Eight spin-½ electrons on Haldane's sphere at 2l = 12 with V₁ repulsion, total spin 2

N = 8 spin-½ electrons share the 13 orbitals of one Landau level on a sphere, a finite shell with l = 6. That is the value 2l = 2 N − 4 of the Haldane–Rezayi ν = 1/2 state. With n_m the number of pairs of angular momentum 2l − m (spin triplets for odd m, singlets otherwise), and Haldane's pseudopotentials V_m as coefficients,
H = n₁.
Bound the lowest energy E with total spin S = 2.

After allowing for any numerical error, bounds are rounded outwards (lower ones down, upper ones up). Gaps come from the printed numbers.

The 13 numbers n_m ≥ 0 sum to 28, of which S(S + 1)/2 + 3N(N − 2)/8 = 21 are triplets. Spread evenly over the pair states they give 6.19, the mean energy of all 111,540 states with S = S_z = 2. The best S = 2 vector in 6,030 occupation states (0.6 s) gives E ≤ 1.83. Gaps to the upper bound are given as shares of the 4.36 gained below that mean.

Minimizing ⟨H⟩ over mean n_m, under conditions that every state obeys, bounds E from below. The rank-k density multipole has the square G_k = 8 + 2 Σ R_k(m) n_m ≥ 0, where the 6j symbol in R_k(m) = 13(−1)^m{6 6 12−m; 6 6 k} makes it a polynomial in x = (12 − m)(13 − m)/84 − 1: R₁ = x, R₂ = (84 x² + x − 28)/55. The spin density gives G′_k = 24 + 2 (Σ_triplet − 3 Σ_singlet) R_k n_m ≥ 0.
The G_k with k ≤ 3 leave the bound at the trivial 0. So does the full linear program (10 ms), which leaves a gap of 42%.

For cubic O, O†O + OO† has no three-body part, so it constrains the n_m too. Its positivity for O = a†a†a† (T1: 30 blocks up to 4×4, 50 ms) leaves the bound as it is. Adding O = a†a†a (T2: 36 blocks up to 13×13, 0.2 s) leaves the bound as it is. In all, 0.00 ≤ E ≤ 1.83. The lower bound doesn't even rule out a zero-energy state.

The mean n_m for m ≤ 9 at each optimum, and the structure factor from all the unrounded n_m (uncertified):
m | x | spread evenly | linear program | best trial
0 | 0.86 | 1.92 | 4.23 | 2.02
1 | 0.57 | 6.19 | 0 | 1.83
2 | 0.31 | 1.62 | 0 | 1.52
3 | 0.07 | 5.12 | 12.08 | 9.37
4 | −0.14 | 1.31 | 1.84 | 1.63
5 | −0.33 | 4.04 | 5.23 | 4.33
6 | −0.50 | 1.00 | 0 | 0.71
7 | −0.64 | 2.96 | 0 | 2.01
8 | −0.76 | 0.69 | 0.93 | 0.51
9 | −0.86 | 1.88 | 3.69 | 2.10
G_k/8 for k = 1, …, 12, linear program: 0.65, 0.12, 1.37, 2.39, 1.72, 0, 0.68, 0.06, 0, 0.97, 0.63, 0.67.
Best trial: 0.12, 0.28, 0.75, 1.90, 1.18, 0.70, 0.46, 0.39, 0.49, 0.67, 0.77, 0.58.

The same conditions, spin by spin:
S | E ≥ | E ≤
0 | 0.00 | 0.01
1 | 0.00 | 0.67
2 | 0.00 | 1.83
3 | 1.36 | 3.50
4 | 4.78 | 5.31
The ground state must have S = 0, 1 or 2. A Zeeman term −B S_z forces S = 4 when B > 3.95, and can't when 0 ≤ B < 1.47.